A pentomino in the magnetic field B = 4

■ ■ ·
■ ■ ■

These unit squares have the origin at the picture's lower left corner. Bound the lowest eigenvalue λ₁ of the continuum (−i∇ − A)², with curl A = B and hard walls.

Bounds, including that on |A|, are rounded outwards (lower ones down, upper ones up). Percentages come from the printed bounds.

The flux is 4×5/2π = 3.18 quanta. Take A = B(−0.6y + 0.6, 0.4x − 0.6).

hull corner | A/B | squared
(0, 0) | (0.6, −0.6) | 0.72
(3, 0) | (0.6, 0.6) | 0.72
(3, 1) | (0, 0.6) | 0.36
(2, 2) | (−0.6, 0.2) | 0.4
(0, 2) | (−0.6, −0.6) | 0.72

So |A| ≤ 0.849B, and by the triangle inequality no √λₙ moves faster than 0.849 per unit of B. If the bound so carried for level n exceeds Ritz value n − 1, Lehmann–Goerisch restores tight lower bounds below n. Each step thus spends at least one level. At B = 0, where Lehmann–Goerisch starts the chain from Liu's bound on a higher level, 4.7013 ≤ λ₁ ≤ 4.7015. Each row carries one bound to the next field, checks it against the Ritz value below it, and encloses λ₁ there.

at the old B | new B | carried bound | Ritz | λ₁
λ₂₃ ≥ 71.24 | 0.12 | (√71.24 − 0.10188)² ≥ 69.53 | λ₂₂ ≤ 68.15 | 4.702 to 4.703
λ₂₁ ≥ 66.54 | 0.24 | (√66.54 − 0.10188)² ≥ 64.88 | λ₂₀ ≤ 64.03 | 4.705 to 4.706
λ₂₀ ≥ 63.55 | 0.26 | (√63.55 − 0.01698)² ≥ 63.27 | λ₁₉ ≤ 61.76 | 4.705 to 4.707
λ₁₉ ≥ 61.21 | 0.28 | (√61.21 − 0.01698)² ≥ 60.94 | λ₁₈ ≤ 59.97 | 4.706 to 4.707
λ₁₈ ≥ 59.44 | 0.4 | (√59.44 − 0.10188)² ≥ 57.87 | λ₁₇ ≤ 56.74 | 4.712 to 4.713
λ₁₇ ≥ 56.21 | 0.86 | (√56.21 − 0.39054)² ≥ 50.50 | λ₁₆ ≤ 50.17 | 4.750 to 4.751
λ₁₅ ≥ 49.08 | 1.12 | (√49.08 − 0.22074)² ≥ 46.03 | λ₁₄ ≤ 45.75 | 4.785 to 4.786
λ₁₄ ≥ 45.42 | 1.26 | (√45.42 − 0.11886)² ≥ 43.83 | λ₁₃ ≤ 43.56 | 4.807 to 4.808
λ₁₃ ≥ 43.22 | 1.3 | (√43.22 − 0.03396)² ≥ 42.77 | λ₁₂ ≤ 42.54 | 4.813 to 4.815
λ₁₂ ≥ 42.31 | 1.52 | (√42.31 − 0.18678)² ≥ 39.91 | λ₁₁ ≤ 39.55 | 4.855 to 4.856
λ₁₁ ≥ 39.17 | 1.78 | (√39.17 − 0.22074)² ≥ 36.45 | λ₁₀ ≤ 36.13 | 4.911 to 4.913
λ₁₀ ≥ 35.96 | 2.2 | (√35.96 − 0.35658)² ≥ 31.81 | λ₉ ≤ 31.66 | 5.021 to 5.023
λ₉ ≥ 31.52 | 2.58 | (√31.52 − 0.32262)² ≥ 28.00 | λ₈ ≤ 27.86 | 5.140 to 5.141
λ₈ ≥ 27.73 | 2.78 | (√27.73 − 0.1698)² ≥ 25.97 | λ₇ ≤ 25.82 | 5.210 to 5.211
λ₇ ≥ 25.67 | 2.98 | (√25.67 − 0.1698)² ≥ 23.97 | λ₆ ≤ 23.76 | 5.284 to 5.285
λ₆ ≥ 23.69 | 3.76 | (√23.69 − 0.66222)² ≥ 17.68 | λ₅ ≤ 17.57 | 5.619 to 5.620
λ₅ ≥ 17.53 | 3.86 | (√17.53 − 0.0849)² ≥ 16.82 | λ₄ ≤ 16.66 | 5.667 to 5.668
λ₄ ≥ 16.63 | 4 | (√16.63 − 0.11886)² ≥ 15.67 | λ₃ ≤ 13.07 | 5.73636 to 5.73656

After 18 steps with 741 quintic functions (7.8 s), 5.73636 ≤ λ₁ ≤ 5.73656, a width of 0.019% of the magnetic shift, which is about 5.73656 − 4.7013 = 1.03526. Also 9.222 ≤ λ₂ ≤ 9.224 and 13.06 ≤ λ₃ ≤ 13.07. The Landau bound λ₁ ≥ B reaches 70% of λ₁, and the diamagnetic bound, which is the field-free 4.7013, reaches 82%. Uncertified, the field-free state has the position covariance C ≈ [0.157, −0.016; −0.016, 0.133], so its shift B² det C/tr C ≈ 1.14 in the best linear gauge is 1.10 times the true one.